A spin-4 Bose gas with collision energies 3, 4, 0, 7, 7: bounds for all particle numbers

N bosons of spin f = 4 share one spatial mode, so each has 9 states. With n_F the number of pairs of total spin F = 0, 2, 4, 6, 8,
H = 3 n₀ + 4 n₂ + 7 n₆ + 7 n₈.
Bound the ground-state energy E_N for every N, and the energy per pair e = lim 2E_N/N².

Bounds are rounded outwards (lower ones down, upper ones up). Pair fractions are rounded to sum to 1.

The energy per pair is linear in the fractions x_F of pairs with each F, and any condensate bounds it from above. In one Zeeman state the x_F are squared Clebsch–Gordan coefficients, and the energies are about 7 for |4⟩, 7 for |3⟩, 4.797 for |2⟩, 5.092 for |1⟩ and 4.990 for |0⟩. The lowest has x = (0, 0, 45/143, 14/55, 28/65). Among all superpositions of two Zeeman states, the following have the two lowest interior minima. The state √p |4⟩ + √(1 − p) |−2⟩ has 7 p² + (686/143) (1 − p)² + (58/13) p(1 − p), which is 17157/4400 ≤ 3.900 at p = 7/20. The state √p |2⟩ + √(1 − p) |−1⟩ has (686/143) p² + (5097/1001) (1 − p)² + (7921/1001) p(1 − p), which is 273477/61600 ≤ 4.440 at p = 23/40. Varying all 9 amplitudes gives e ≤ 3.878, with x ≈ (0, 0.0462, 0.4262, 0.2263, 0.3013).

For k = 1, …, 8, the rank-k multipole's square, N + 2 Σ R_k(F) n_F with the 6j symbol R_k(F) = 9{4 4 F; 4 4 k}, isn't negative. So G_k = Σ R_k(F) x_F ≥ −1/(N − 1), which tends to 0. Minimizing over the x_F under such conditions bounds e from below. Start from e ≥ 0 at x₄ = 1, and each time impose the violated one that gains most. Bounds come from the unrounded minima.
1. G₁ = (−20 x₀ − 17 x₂ − 10 x₄ + x₆ + 16 x₈)/20 is −0.5 there. Imposing G₁ ≥ 0 gives e ≥ 2.692, at x₄ = 8/13 and x₈ = 5/13. In its place, G₅ (which was −0.29) would give 1.607, G₄ (which was −0.23) would give 0.567 and G₂ (which was −0.15) would give 0.389.
2. G₅ = (−572 x₀ + 247 x₂ − 166 x₄ + 241 x₆ + 16 x₈)/572 is −0.168 there. Imposing G₅ ≥ 0 gives e ≥ 3.867, at x₄ = 64/143, x₆ = 16/55 and x₈ = 17/65. In its place, G₄ (which was −0.11) would give 3.135.
3. G₂ = (1540 x₀ + 883 x₂ − 230 x₄ − 791 x₆ + 784 x₈)/1540 is −0.0831 there. Imposing G₂ ≥ 0 gives e ≥ 3.877, at x₂ ≈ 0.046, x₄ ≈ 0.426, x₆ ≈ 0.226 and x₈ ≈ 0.302.
All 8 now hold. As Σ x_F = 1,
3 x₀ + 4 x₂ + 7 x₆ + 7 x₈ = 11645/3003 + (25/7) G₁ + (50/7) G₅ + (5/39) G₂ + (9718/1001) x₀,
so for every N, (11645/3003) N(N − 1) − (2960/273) N ≤ 2E_N ≤ 3.878 N(N − 1).

Before rounding, the two sides agree within 10⁻⁵, so no condensate beats the best one found by more than that, while the mean over all pair states is 233/45. Unrounded, the best condensate has G₁ ≈ 0, G₂ ≈ 0, G₃ ≈ 0.23, G₄ ≈ 0.0047, G₅ ≈ 0, G₆ ≈ 0.18, G₇ ≈ 0.19, G₈ ≈ 0.067.

At finite N, the bounds on E_N are:
N | ≥ (same certificate) | ≥ (linear program at this N) | ≤ (diagonalization) | ≤ (condensate)
6 | 25.6 | 25.9 | 35.3 | 58.2
8 | 65.2 | 65.5 | 82.3 | 108.6
9 | 90.8 | 91.1 | 105.8 | 139.7
12 | 190.8 | 191.2 | 211.5 | 256.0
16 | 378.5 | 378.6 | 410.7 | 465.4